The one-dimensional soft-Coulomb model of H₅³⁺

Two electrons on a continuous line repel by w(r) = 1/√(r² + 1), in atomic units. Fixed nuclei of charges 1, 1, 1, 1 and 1 at x = −6.5, −2.5, −0.5, 3.5 and 6.5 attract each with v(x) = −1/√((x + 6.5)² + 1) − 1/√((x + 2.5)² + 1) − 1/√((x + 0.5)² + 1) − 1/√((x − 3.5)² + 1) − 1/√((x − 6.5)² + 1). E is the lowest singlet, and E′ the lowest triplet. Nuclear repulsion is not included.

Bounds, including those on v, orbital energies and Onsager's cost, are rounded outwards (lower ones down, upper ones up). Gaps come from the printed numbers.

Cutting the line at ±12 with Neumann conditions can only lower E, and v ≥ −0.499 outside. With one or two electrons out there, their repulsion dropped and the rest bounded as below, the energy is at least −1.800 − 0.499 = −2.299 or −2 × 0.499 = −0.998. So a lower bound for |x| < 12 holds on the whole line, up to −2.299.

At the nuclei, v(−6.5) = −1 − 1/√17 − 1/√37 − 1/√101 − 1/√170 = −1.583, v(−2.5) = −1/√17 − 1 − 1/√5 − 1/√37 − 1/√82 = −1.965, v(−0.5) = −1/√37 − 1/√5 − 1 − 1/√17 − 1/√50 = −1.996, v(3.5) = −1/√101 − 1/√37 − 1/√17 − 1 − 1/√10 = −1.823 and v(6.5) = −1/√170 − 1/√82 − 1/√50 − 1/√10 − 1 = −1.645. Inside the cuts, orbitals 1 to 5 have energies of at least −1.800, −1.569, −1.431, −1.302, −1.225. Dropping w gives E ≥ −2 × 1.800 = −3.600.

Onsager: w is positive definite, so the two electrons with countercharges 0.1, 0.5, 0.5, 0.4 and 0.2 at −6.5, −2.5, −0.5, 3.5 and 6.5 have energy ≥ 0, self-terms included. In place of their repulsion, v becomes −0.9/√((x + 6.5)² + 1) − 0.5/√((x + 2.5)² + 1) − 0.5/√((x + 0.5)² + 1) − 0.6/√((x − 3.5)² + 1) − 0.8/√((x − 6.5)² + 1), at a cost of ½(2 + 0.1² + 0.5² + 0.5² + 0.4² + 0.2²)w(0) + 0.25w(2) + 0.08w(3) + 0.25w(4) + 0.25w(6) + 0.1w(7) + 0.1w(9) + 0.04w(10) + 0.02w(13) ≤ 1.625. The new levels inside the cuts give E ≥ −2 × 1.030 − 1.625 = −3.685, worse than dropping w.

A preliminary trial state gives E ≤ −3.17. Bazley's inequality w ≥ P[P(w + c)⁻¹P]⁻¹P − c holds for any projection P and shift c > 0. If P keeps the orbital products with energy under the cutoff −3.17 + c, all others stay at or above −3.17, and a finite matrix gives the bound. For the orbitals (1,1) alone, ⟨w⟩ ≈ 0.658 would become 1/1.276 − 0.2 ≈ 0.584 at c = 0.2. The cutoff −2.97 keeps seven singlets and gives −3.174. The final trial state's main configurations in the first eight orbitals have these uncertified weights.
orbitals | energy | in that matrix's lowest state | in the final trial state
(1,2) | −1.800 − 1.569 = −3.369 | 0.7835 | 0.7856
(1,3) | −1.800 − 1.431 = −3.231 | 0.0900 | 0.0904
(1,1) | −2 × 1.800 = −3.600 | 0.0894 | 0.0862
(2,2) | −2 × 1.569 = −3.138 | 0.0199 | 0.0199
(1,4) | −1.800 − 1.302 = −3.102 | 0.0093 | 0.0093
(2,3) | −1.569 − 1.431 = −3.000 | 0.0070 | 0.0072
(1,5) | −1.800 − 1.225 = −3.025 | 0.0009 | 0.0010
all others | – | under 0.0005 | 0.0004

Rayleigh–Ritz with walls at ±12 gives upper bounds, and gaps are relative to w's effect, 0.427.
c | cutoff | Neumann states | lower | upper | gap | time
0.2 | −2.97 | 7 | −3.17372 | −3.17316 | 0.13% | 50 ms
0.7 | −2.47 | 17 | −3.173538 | −3.173447 | 0.021% | 50 ms
1.5 | −1.67 | 48 | −3.173515 | −3.173495 | 0.0047% | 50 ms
Neumann cuts at ±7 give −3.222 inside but only −3.280 outside, and walls there give −3.143. Neumann cuts at ±9 give −3.175 inside and −2.606 outside, and walls there give −3.172. Altogether −3.173515 ≤ E ≤ −3.173495.

The same method encloses the other state.
state | bound without w (inside the cuts) | main orbitals and weight | lower | upper | minus E
lowest triplet | −3.369 | (1,2), 92% | −3.1700051 | −3.1700002 | [0.0034899, 0.0035148]

Moving the five nuclei gives:
spacings | nuclear repulsion | that plus E | E′ − E
3, 1, 3, 2 | 2.8842 | [−0.95476, −0.95475] | [0.03230, 0.03232]
3.5, 1.5, 3.5, 2.5 | 2.3717 | [−1.09766, −1.09765] | [0.01019, 0.01021]
4, 2, 4, 3 | 2.0053637 | [−1.168152, −1.168131] | [0.0034899, 0.0035148]
4.5, 2.5, 4.5, 3.5 | 1.7348 | [−1.19478, −1.19477] | [0.00135, 0.00137]
5.5, 3.5, 5.5, 4.5 | 1.3650 | [−1.19484, −1.19483] | [0.00024, 0.00027]
The total falls at each step outwards.